Intermediate Hamiltonians for the sech well in two dimensions

In the continuum in two dimensions, H = −∇² + V(r) (ħ = 1, mass ½), with V(r) = −30 sech(r). Bound the lowest level E with m = 0 and with |m| = 1, by splitting off a solvable Coulomb Hamiltonian H₀ and projecting the rest on N functions. Errors, in brackets, are relative to the binding energy.

Bounds are rounded outwards (lower ones down, upper ones up), and the Sturmians' κ and Z in the safe direction. Errors come from the printed numbers.

Write H = H₀ + W with W > 0. By Cauchy–Schwarz, W ≥ Σ|i⟩(B⁻¹)ᵢⱼ⟨j| for any N functions, where Bᵢⱼ = ⟨i|1/W|j⟩. Bazley takes H₀'s lowest eigenstates, so the levels are bounded below by those of an N×N matrix, but capped at the first level of H₀ that is left out. Ritz's upper bound uses ⟨i|W|j⟩ in place of B⁻¹. Integrals and eigenvalues are enclosed in interval arithmetic, and errors are measured from the middle of a validated node count's interval. The tables give that matrix's lowest eigenvalue, the cap, and the resulting bounds.

For m = 0, −23.031390 < E < −23.031389, and the next level is between −12.10 and −12.09. The base potential −21/r leaves W = 21/r − 30 sech(r). H₀'s levels begin −441, −49 and −17.64, and its first two reduced radial functions are √r e^(−21r) and (1 − 14r)√r e^(−7r). In the first, ⟨1/W⟩ ≈ 0.00253514, whose inverse 394.456 replaces ⟨W⟩ ≈ 852.051. For N = 2, with normalized functions, B ≈ [[0.00253514, −0.00105483], [−0.00105483, 0.0383932]] and B⁻¹ ≈ [[399.017, 10.9627], [10.9627, 26.3475]].
N | matrix's lowest | cap | lower | Ritz | lower, next level
1 | −46.54 | −49 | −49.0 (113%) | 412 (1890%) | −49.0 (305%)
2 | −46.93 | −17.64 | −47.0 (104%) | −17.0 (26%) | −17.8 (47%)
3 | −46.91 | −9 | −47.0 (104%) | −21.7 (5.8%) | −17.7 (46%)
4 | −46.88 | −49/9 | −46.9 (104%) | −21.8 (5.3%) | −17.6 (46%)
6 | −46.85 | −441/169 | −46.9 (104%) | −21.9 (4.9%) | −17.6 (46%)
The cap sets the lower bound on E at N = 1.

Bound Coulomb states are not complete, but the Sturmians Sₙ, which are √r e^(−κr) times Laguerre polynomials orthonormal in the weight 1/r, are. With a base −Z/r, they make H₀ + κ² diagonal, with entries 2κ(n + 0.5) − Z for n = 0, 1, …. Projecting W on Sₙ/r then proves E ≥ −κ² if that diagonal plus B⁻¹ is positive, and no omitted entry is negative. Any Z ≥ 20 keeps W positive, and Z is taken about as large as the omitted entries allow. The Ritz column uses its own κ, at which −κ² is its result. For N = 1, κ = 7 and Z = 21 give the entries −14 and 0, and B⁻¹ ≈ 18.5898 lifts the first to 4.6. For N = 2, κ = 4.8036 and Z = 24 give the entries −19.1964, −9.5892 and 0.018. Then B ≈ [[0.048974594, −0.0097112081], [−0.0097112081, 0.074041048]], and the sum [[1.767576, 2.749631], [2.749631, 4.277463]] has determinant 0.00027.
N | κ | Z | lower | Sturmian Ritz | time
1 | 7 | 21 | −49.0 (113%) | −14.2 (38%) | 0.1 s
2 | 4.8036 | 24 | −23.075 (0.19%) | −21.7 (5.8%) | 0.3 s
3 | 4.79969 | 33 | −23.0371 (0.025%) | −22.994 (0.16%) | 0.4 s
4 | 4.799123 | 43 | −23.03159 (0.00087%) | −23.0236 (0.034%) | 0.6 s
From below, two Sturmians beat the best result with six bound states.

For |m| = 1, −16.8453324 < E < −16.8453323, and the next level is between −8.002 and −8.001. With the base −21/r, H₀'s levels begin −49, −17.64 and −9, and its first two reduced radial functions are r^(3/2) e^(−7r) and (1 − 14r/5)r^(3/2) e^(−21r/5). In the first, ⟨1/W⟩ ≈ 0.0297444, whose inverse 33.6198 replaces ⟨W⟩ ≈ 69.4108. For N = 2, with normalized functions, B ≈ [[0.0297444, −0.0383462], [−0.0383462, 0.436292]] and B⁻¹ ≈ [[37.9160, 3.33248], [3.33248, 2.58494]].
N | matrix's lowest | cap | lower | Ritz | lower, next level
1 | −15.38 | −17.64 | −17.64 (4.7%) | 20.5 (222%) | −17.64 (120%)
2 | −16.949 | −9 | −16.95 (0.62%) | −16.810 (0.21%) | −9.20 (15%)
3 | −16.948 | −49/9 | −16.95 (0.62%) | −16.810 (0.21%) | −9.10 (14%)
4 | −16.9448 | −441/121 | −16.945 (0.59%) | −16.811 (0.20%) | −8.74 (9.2%)
6 | −16.9405 | −1.96 | −16.941 (0.57%) | −16.811 (0.20%) | −8.49 (6.1%)
The cap sets the lower bound on E at N = 1.

The deeper base −61/r, tuned for N = 6, has the levels −3721/9, −148.84 and −3721/49. In its lowest state, ⟨1/W⟩ ≈ 0.00171622, whose inverse 582.676 replaces ⟨W⟩ ≈ 797.068. For N = 2, with normalized functions, B ≈ [[0.00171622, −0.000693541], [−0.000693541, 0.00574688]] and B⁻¹ ≈ [[612.549, 73.9232], [73.9232, 182.929]].
N | matrix's lowest | cap | lower | Ritz | lower, next level
1 | 169.2 | −148.84 | −149 (785%) | 384 (2380%) | −149 (1760%)
2 | 5.82 | −3721/49 | −76.0 (351%) | 16.8 (200%) | −76.0 (850%)
3 | −14.45 | −3721/81 | −46.0 (173%) | −12.8 (24%) | −46.0 (475%)
4 | −16.8183 | −3721/121 | −30.8 (83%) | −16.769 (0.45%) | −30.8 (285%)
6 | −16.84916 | −3721/225 | −16.8492 (0.023%) | −16.8416 (0.022%) | −16.54 (107%)
The cap sets the lower bound on E at N = 1, 2, 3 and 4.

With Sturmians, the entries are 2κ(n + 1.5) − Z. For N = 1, κ = 4.2 and Z = 21 give the entries −8.4 and 0, and B⁻¹ ≈ 8.70914 lifts the first to 0.31. For N = 2, κ = 4.1083 and Z = 28.7 give the entries −16.3751, −8.1585 and 0.0581. Then B ≈ [[0.05596833, −0.01564485], [−0.01564485, 0.07456449]], and the sum [[2.60535, 3.98241], [3.98241, 6.08828]] has determinant 0.0025.
N | κ | Z | lower | Sturmian Ritz | time
1 | 4.2 | 21 | −17.64 (4.7%) | −12.6 (25%) | 0.1 s
2 | 4.1083 | 28.7 | −16.879 (0.20%) | −16.57 (1.6%) | 0.3 s
3 | 4.10479 | 36 | −16.8494 (0.024%) | −16.803 (0.25%) | 0.5 s
4 | 4.104371 | 45 | −16.84587 (0.0032%) | −16.8418 (0.021%) | 0.6 s
6 | 4.1043077 | 61 | −16.8453417 (0.000056%) | −16.84522 (0.00067%) | 1.0 s
From below, four Sturmians beat the best result with six bound states.